How strongly can an electron–hole liquid bind?

Electrons of charge −1 and mass 1 neutralize holes of charge 1 and principal masses 2, 2 and 6, in three dimensions, with Coulomb forces, in Hartree units. Both are fermions, whose numbers of flavours (spins and valleys, electrons first) are (1, 2), (2, 4), (4, 4), (8, 1) or (8, 4). We bound e, the least energy per hole over all numbers of particles.

The ratios of lower to upper bounds come from the printed numbers, and are rounded up.

Freeze one species, and let the other, with ν flavours and density ρ, move among them. By the Lieb–Thirring inequality its kinetic energy is at least K∫ρ^(5/3), with K = 0.3(6π²/(1.456ν))^(2/3)/m, where the geometric mean mass m is 1 for electrons and 2.885 for holes. Each step is rounded to the safe side.

Baxter's inequality bounds the whole Coulomb energy by −pΣ1/Dᵢ, Dᵢ being a moving particle's distance to the nearest frozen one, and p = 3. Add and subtract μ for each moving particle. Minimizing over ρ, the well (p/r − μ)₊ around each frozen particle costs at most w/√μ, with w = (π²/2)(0.6/K)^(3/2)p³. So e ≥ −μ − w/√μ.

Flavours | (1, 2) | (2, 4) | (4, 4) | (8, 1) | (8, 4)
electrons move: K | 3.547 | 2.235 | 1.408 | 0.8869 | 0.8869
w | 9.270 | 18.54 | 37.07 | 74.14 | 74.14
best μ | 2.78 | 4.41 | 7.00 | 11.1 | 11.1
e ≥ | −8.34 | −13.3 | −21.1 | −33.4 | −33.4
holes move: K | 0.7747 | 0.4880 | 0.4880 | 1.229 | 0.4880
w | 90.82 | 181.7 | 181.7 | 45.45 | 181.7
best μ | 12.7 | 20.2 | 20.2 | 8.02 | 20.2
e ≥ | −38.2 | −60.7 | −60.7 | −24.1 | −60.7

Thomas–Fermi theory keeps the screening. By Teller's theorem its molecules lie above their separate atoms. For an atom of charge z, any screened potential zχ(br)/r with χ(0) = 1 gives E ≥ −1.6π(0.6/K)^(3/2)z^(5/2)I/√b − z²bJ/2, with I = ∫χ^(5/2)dy/√y and J = ∫χ′²dy. The best b turns that into −cz^(7/3)/K.

χ(y) | I, a Beta function | J | c ≤
(1 − y)³, cut at 1 | B(1/2, 17/2) = 0.6169 | 9/5 | 2.329
(1 − y)⁷, cut at 1 | B(1/2, 37/2) = 0.4149 | 49/13 | 2.287
(1 + y)^(−5/2) | B(1/2, 23/4) = 0.7554 | 25/24 | 2.221
(1 + y)^(−3) | B(1/2, 7) = 0.6820 | 9/7 | 2.225

By the Lieb–Oxford inequality, exchange and correlation gain at most 1.64∫ρ^(4/3). A share x of the kinetic energy caps that at 1.64²/(4xK) for each moving particle. So e ≥ −a/(1 − x) − s/x, which at best is −(√a + √s)², with the atoms' a = 2.221/K and s = 0.6724/K. Finally, split H = (T₁ + θV) + (T₂ + (1 − θ)V) to use both kinetic energies. Bounds −A and −B go with the coupling's square, so e ≥ −θ²A − (1 − θ)²B, or −AB/(A + B) at best.

Flavours | (1, 2) | (2, 4) | (4, 4) | (8, 1) | (8, 4)
electrons move: a | 0.6262 | 0.9938 | 1.578 | 2.505 | 2.505
s | 0.1896 | 0.3009 | 0.4776 | 0.7582 | 0.7582
e ≥ | −1.51 | −2.39 | −3.80 | −6.02 | −6.02
holes move: a | 2.867 | 4.552 | 4.552 | 1.808 | 4.552
s | 0.8680 | 1.378 | 1.378 | 0.5472 | 1.378
e ≥ | −6.90 | −11.0 | −11.0 | −4.35 | −11.0
electrons' θ, by Teller | 0.82 | 0.82 | 0.74 | 0.42 | 0.65
e ≥, both, by Baxter | −6.85 | −11.0 | −15.7 | −14.0 | −21.6
e ≥, both, by Teller | −1.24 | −1.97 | −2.83 | −2.53 | −3.90

From above, distant excitons with a spherical 1s orbital and the direction-averaged reduced mass 0.72 give e ≤ −0.3600. Fermi seas at hole density n give tn^(2/3) − un^(1/3), or −u²/(4t) at best.

Flavours | (1, 2) | (2, 4) | (4, 4) | (8, 1) | (8, 4)
t, kinetic | 5.554 | 3.499 | 2.436 | 2.720 | 1.767
u, exchange | 1.650 | 1.309 | 1.157 | 1.371 | 1.036
e ≤, seas | −0.122 | −0.122 | −0.137 | −0.172 | −0.151
best lower/best upper | 3.45 | 5.48 | 7.87 | 7.03 | 10.9

So the matter is stable, and its binding is known to within a factor that runs from 3.45 to 10.9.